Do the charges −1, −1.2 and 1.2 bind at masses 1, 0.8 and 4?

In the 3D continuum (ħ = 1), three particles with masses 1, 0.8 and 4 and charges −1, −1.2 and 1.2 have
H = p₁²/2 + 5p₂²/8 + p₃²/8 + 1.2/r₁₂ − 1.2/r₁₃ − 1.44/r₂₃.
E is the bottom of the spectrum at zero total momentum.

Final and intermediate bounds are rounded outwards (lower ones down, upper ones up), with their coefficients rounded in the safe direction and the masses around a fixed centre up. Percentages come from the printed numbers.

1. The threshold. The atom 13 has reduced mass 0.8 and energy −0.576 and the atom 23 has reduced mass 2/3 and energy −0.6912, so binding means E < −0.6912.

2. One exponential. Any state's mean energy bounds E from above. Put r₁₂ = x + y, r₁₃ = x + z, r₂₃ = y + z, with volume r₁₂r₁₃r₂₃ dx dy dz. For the weight exp(−αx − βy − γz), let Π = αβγ. In units of 1/Π³, the overlap (the integral of 1) is 2(α + β + γ)(αβ + αγ + βγ) − 4Π, and the integral of 1/r₁₂ is 2α²β² + (α + β + γ)Π. By parts, ψ = e^(−F) has ⟨p²⟩ = ⟨∇²F⟩/2. Between two exponentials with exponents a, b and a′, b′ at a particle, its p² gives (a + b)(a′ + b′) − (ab′ + a′b)(1 − cos θ), with θ the angle there, and the integral of 1 − cos θ₁ is 4α²(β + γ). Take ψ = exp(−r₁₃/2 − 6r₂₃).
ψ² has (α, β, γ) = (1, 12, 13), Π = 156 and overlap 2·26·181 − 4·156 = 8788. 1/r₁₂ gives 2·12² + 4056 = 4344, 1/r₁₃ gives 2·13² + 4056 = 4394 and 1/r₂₃ gives 2·156² + 4056 = 52728.
Then p₁² gives (1/2)·4394 = 2197, p₂² gives 6·52728 = 316368 and p₃² gives (1/2)·4394 + 6·52728 = 318565. The kinetic energy is (1/2)·2197 + (5/8)·316368 + (1/8)·318565 = 1909193/8 and the net attraction is −1.2·4344 + 1.2·4394 + 1.44·52728 = 75988.32.
Multiplying the exponents by λ gives ⟨H⟩ ≤ 27.157λ² − 8.6468λ. At λ ≈ 0.1592, E ≤ −8.6468²/(4·27.157) ≤ −0.6882. That is 0.43% above −0.6912.

3. Two exponentials. Take ψ = φ + χ/3, with φ = exp(r₁₂ − 6r₁₃ − 4r₂₃) and χ = exp(−r₁₃ − 6r₂₃).
φ² has (α, β, γ) = (10, 6, 20), Π = 1200 and overlap 2·36·380 − 4·1200 = 22560. 1/r₁₂ gives 2·60² + 43200 = 50400, 1/r₁₃ gives 2·200² + 43200 = 123200 and 1/r₂₃ gives 2·120² + 43200 = 72000.
Then p₁² gives −50400 + 6·123200 = 688800, p₂² gives −50400 + 4·72000 = 237600 and p₃² gives 6·123200 + 4·72000 = 1027200. The kinetic energy is (1/2)·688800 + (5/8)·237600 + (1/8)·1027200 = 621300 and the net attraction is −1.2·50400 + 1.2·123200 + 1.44·72000 = 191040.
φχ has (α, β, γ) = (6, 9, 17), Π = 918 and overlap 2·32·309 − 4·918 = 16104. 1/r₁₂ gives 2·54² + 29376 = 35208, 1/r₁₃ gives 2·102² + 29376 = 50184 and 1/r₂₃ gives 2·153² + 29376 = 76194. The three 1 − cos θ give 3744, 7452 and 17340.
Then p₁² gives 5·16104 + 3744 = 84264, p₂² gives 18·16104 + 6·7452 = 334584 and p₃² gives 70·16104 − 40·17340 = 433680. The kinetic energy is (1/2)·84264 + (5/8)·334584 + (1/8)·433680 = 305457 and the net attraction is −1.2·35208 + 1.2·50184 + 1.44·76194 = 127690.56.
χ² has (α, β, γ) = (2, 12, 14), Π = 336 and overlap 2·28·220 − 4·336 = 10976. 1/r₁₂ gives 2·24² + 9408 = 10560, 1/r₁₃ gives 2·28² + 9408 = 10976 and 1/r₂₃ gives 2·168² + 9408 = 65856.
Then p₁² gives 10976, p₂² gives 6·65856 = 395136 and p₃² gives 10976 + 6·65856 = 406112. The kinetic energy is (1/2)·10976 + (5/8)·395136 + (1/8)·406112 = 303212 and the net attraction is −1.2·10560 + 1.2·10976 + 1.44·65856 = 95331.84.
Relative to φ², the other two have the weights (2/3)·(200/153)³ ≈ 1.489102 and (1/9)·(25/7)³ ≈ 5.061548. The sums are about 102096 for the norm, 2610880 for the kinetic energy and 863711 for the attraction.
Multiplying the exponents by λ gives ⟨H⟩ ≤ 25.573λ² − 8.4597λ. At λ ≈ 0.1654, E ≤ −8.4597²/(4·25.573) ≤ −0.6996.

4. Bazley's lower bound. Since p₃² = (p₁ + p₂)² = −p₁²/3 + p₂²/4 + (3/4)((4/3)p₁ + p₂)², the kinetic energy is at least that of masses 1.10 and 0.762 around a fixed centre. Without 1.2/r₁₂ the ground state is exp(−1.32r₁₃ − 1.09728r₂₃), at −0.792 − 0.7900416 = −1.5820416, and the next level is 0.5925312 higher. The bare ground state has ⟨r₁₂⟩ = 3/2.64 + 3/2.19456 − (3·1.32² + 7·1.32·1.09728 + 3·1.09728²)/(2·2.41728³) ≤ 1.832, so by Cauchy–Schwarz 1.2/r₁₂ is at least 1.2/1.832 times its projector. That lifts this one state and leaves the next level where it is.
E ≥ −1.5820416 + min(1.2/1.832, 0.5925312) ≥ −0.9896.

Result: −0.9896 ≤ E ≤ −0.6996. The system is bound by at least 0.6996 − 0.6912 = 0.0084, or about 1.2% of the atom's binding energy, which step 2's state missed. A large basis gives −0.7062 (uncertified), so the proof finds about 56% of the binding.
Step 3's state has ⟨1/r₁₂⟩ ≤ 0.254, ⟨1/r₁₃⟩ ≈ 0.411 and ⟨1/r₂₃⟩ ≈ 0.840. So it stays below −0.6912 while the coefficient of 1/r₁₂ is under 1.2 + 0.0084/0.254 ≥ 1.233.

Second case. Three particles with masses 1, 0.8 and 4 and charges −1, −0.95 and 3/2 have
H = p₁²/2 + 5p₂²/8 + p₃²/8 + 0.95/r₁₂ − 3/(2r₁₃) − 1.425/r₂₃.

1. The threshold. The atom 13 has reduced mass 0.8 and energy −0.9 and the atom 23 has reduced mass 2/3 and energy −0.676875, so binding means E < −0.9. Far away, particle 2 feels −0.475/r, which guarantees some binding but not how much.

2. One exponential. Take ψ = exp(r₁₂/2 − 5r₁₃ − 3r₂₃).
ψ² has (α, β, γ) = (9, 5, 16), Π = 720 and overlap 2·30·269 − 4·720 = 13260. 1/r₁₂ gives 2·45² + 21600 = 25650, 1/r₁₃ gives 2·144² + 21600 = 63072 and 1/r₂₃ gives 2·80² + 21600 = 34400.
Then p₁² gives −(1/2)·25650 + 5·63072 = 302535, p₂² gives −(1/2)·25650 + 3·34400 = 90375 and p₃² gives 5·63072 + 3·34400 = 418560. The kinetic energy is (1/2)·302535 + (5/8)·90375 + (1/8)·418560 = 2080575/8 and the net attraction is −0.95·25650 + (3/2)·63072 + 1.425·34400 = 238521/2.
Multiplying the exponents by λ gives ⟨H⟩ ≤ 19.6133λ² − 8.99400λ. At λ ≈ 0.2293, E ≤ −8.99400²/(4·19.6133) ≤ −1.0310. That is 14.6% below −0.9.

3. Two exponentials. Take ψ = φ + 2χ/3, with φ = exp(−5r₁₃ − 2r₂₃) and χ = exp(r₁₂ − 4r₁₃ − 5r₂₃).
φ² has (α, β, γ) = (10, 4, 14), Π = 560 and overlap 2·28·236 − 4·560 = 10976. 1/r₁₂ gives 2·40² + 15680 = 18880, 1/r₁₃ gives 2·140² + 15680 = 54880 and 1/r₂₃ gives 2·56² + 15680 = 21952.
Then p₁² gives 5·54880 = 274400, p₂² gives 2·21952 = 43904 and p₃² gives 5·54880 + 2·21952 = 318304. The kinetic energy is (1/2)·274400 + (5/8)·43904 + (1/8)·318304 = 204428 and the net attraction is −0.95·18880 + (3/2)·54880 + 1.425·21952 = 95665.6.
φχ has (α, β, γ) = (8, 6, 16), Π = 768 and overlap 2·30·272 − 4·768 = 13248. 1/r₁₂ gives 2·48² + 23040 = 27648, 1/r₁₃ gives 2·128² + 23040 = 55808 and 1/r₂₃ gives 2·96² + 23040 = 41472. The three 1 − cos θ give 5632, 3456 and 14336.
Then p₁² gives 15·13248 + 5·5632 = 226880, p₂² gives 8·13248 + 2·3456 = 112896 and p₃² gives 63·13248 − 33·14336 = 361536. The kinetic energy is (1/2)·226880 + (5/8)·112896 + (1/8)·361536 = 229192 and the net attraction is −0.95·27648 + (3/2)·55808 + 1.425·41472 = 116544.
χ² has (α, β, γ) = (6, 8, 18), Π = 864 and overlap 2·32·300 − 4·864 = 15744. 1/r₁₂ gives 2·48² + 27648 = 32256, 1/r₁₃ gives 2·108² + 27648 = 50976 and 1/r₂₃ gives 2·144² + 27648 = 69120.
Then p₁² gives −32256 + 4·50976 = 171648, p₂² gives −32256 + 5·69120 = 313344 and p₃² gives 4·50976 + 5·69120 = 549504. The kinetic energy is (1/2)·171648 + (5/8)·313344 + (1/8)·549504 = 350352 and the net attraction is −0.95·32256 + (3/2)·50976 + 1.425·69120 = 144316.8.
Relative to φ², the other two have the weights (4/3)·(35/48)³ ≈ 0.51691503 and (4/9)·(35/54)³ ≈ 0.12101531. The sums are about 19729.355 for the norm, 365298.75 for the kinetic energy and 173373.49 for the attraction.
Multiplying the exponents by λ gives ⟨H⟩ ≤ 18.5155λ² − 8.78759λ. At λ ≈ 0.2373, E ≤ −8.78759²/(4·18.5155) ≤ −1.0426.

4. Bazley's lower bound. Since p₃² = (p₁ + p₂)² = p₁²/5 − p₂²/4 + (5/4)(0.8p₁ + p₂)², the kinetic energy is at least that of masses 0.953 and 0.843 around a fixed centre. Without 0.95/r₁₂ the ground state is exp(−1.4295r₁₃ − 1.201275r₂₃), at −1.072125 − 0.8559084375 = −1.9280334375, and the next level is 0.641931328125 higher. The bare ground state has ⟨r₁₂⟩ = 3/2.859 + 3/2.40255 − (3·1.4295² + 7·1.4295·1.201275 + 3·1.201275²)/(2·2.630775³) ≤ 1.681, so by Cauchy–Schwarz 0.95/r₁₂ is at least 0.95/1.681 times its projector.
E ≥ −1.9280334375 + min(0.95/1.681, 0.641931328125) ≥ −1.3629.

Result: −1.3629 ≤ E ≤ −1.0426. The system is bound by at least 1.0426 − 0.9 = 0.1426, or about 15.8% of the atom's binding energy. A large basis gives −1.0494 (uncertified), so the proof finds about 95% of the binding.
Step 3's state has ⟨1/r₁₂⟩ ≤ 0.446, ⟨1/r₁₃⟩ ≈ 1.08 and ⟨1/r₂₃⟩ ≈ 0.622. So it stays below −0.9 while the coefficient of 1/r₁₂ is under 0.95 + 0.1426/0.446 ≥ 1.26.